Two electrons in a row of four wells, in one dimension

Two electrons (ħ = m = 1) move in the continuum on the whole line, in the potential v(x) = −5/cosh²(x + 3) − 4.5/cosh²(x + 1) − 4/cosh²(x − 1) − 5/cosh²(x − 3). They have the softened Coulomb repulsion w(r) = 1/√(r² + 0.25). E is the lowest singlet, and E′ the lowest triplet.

Bounds, including those on v and orbital energies, are rounded outwards (lower ones down, upper ones up). Gaps come from the printed numbers.

Cutting the line at ±7 with Neumann conditions can only lower E, and v ≥ −0.007 outside. With one or two electrons out there, their repulsion dropped and the rest bounded as below, the energy is at least −4.455 − 0.007 = −4.462 or −2 × 0.007 = −0.014. So a lower bound for |x| < 7 holds on the whole line, up to −4.462.

Inside the cuts, orbitals 1 to 4 have energies of at least −4.455, −4.256, −3.968, −3.535. Dropping w gives E ≥ −2 × 4.455 = −8.910.

A preliminary trial state gives E ≤ −8.46. Bazley's inequality w ≥ P[P(w + c)⁻¹P]⁻¹P − c holds for any projection P and shift c > 0. If P keeps the orbital products with energy under the cutoff −8.46 + c, all others stay at or above −8.46, and a finite matrix gives the bound. For the orbitals (1,1) alone, ⟨w⟩ ≈ 0.983 would become 1/0.9355 − 0.3 ≈ 0.769 at c = 0.3. The cutoff −8.16 keeps five singlets and gives −8.462. The final trial state's main configurations in the first eight orbitals have these uncertified weights.
orbitals | energy | in that matrix's lowest state | in the final trial state
(1,2) | −4.455 − 4.256 = −8.711 | 0.7508 | 0.7508
(1,1) | −2 × 4.455 = −8.910 | 0.1366 | 0.1335
(2,2) | −2 × 4.256 = −8.512 | 0.0585 | 0.0600
(1,3) | −4.455 − 3.968 = −8.423 | 0.0454 | 0.0451
(2,3) | −4.256 − 3.968 = −8.224 | 0.0087 | 0.0092
(1,4) | −4.455 − 3.535 = −7.990 | left out | 0.0011
(3,3) | −2 × 3.968 = −7.936 | left out | 0.0002
all others | – | under 0.0005 | 0.0001

Rayleigh–Ritz with walls at ±7 gives upper bounds, and gaps are relative to w's effect, 0.449.
c | cutoff | Neumann states | lower | upper | gap | time
0.3 | −8.16 | 5 | −8.4614 | −8.4589 | 0.56% | 30 ms
2 | −6.46 | 13 | −8.46067 | −8.46053 | 0.031% | 30 ms
5 | −3.46 | 42 | −8.460623 | −8.460606 | 0.0038% | 30 ms
So −8.460623 ≤ E ≤ −8.460606. Removing one electron leaves one electron in [−4.45421, −4.45420], costing 4.006396 to 4.006423.

The same method encloses the other state.
state | bound without w (inside the cuts) | main orbitals and weight | lower | upper | minus E
lowest triplet | −8.711 | (1,2), 96% | −8.457183 | −8.457164 | [0.003423, 0.003459]

Other repulsions give:
w | E | E′ − E
0.1/√(r² + 0.25) | [−8.81445, −8.81444] | [0.13148, 0.13150]
0.25/√(r² + 0.25) | [−8.69974, −8.69972] | [0.05657, 0.05660]
0.5/√(r² + 0.25) | [−8.59447, −8.59445] | [0.01536, 0.01539]
1.5/√(r² + 0.25) | [−8.34226, −8.34225] | [0.00117, 0.00119]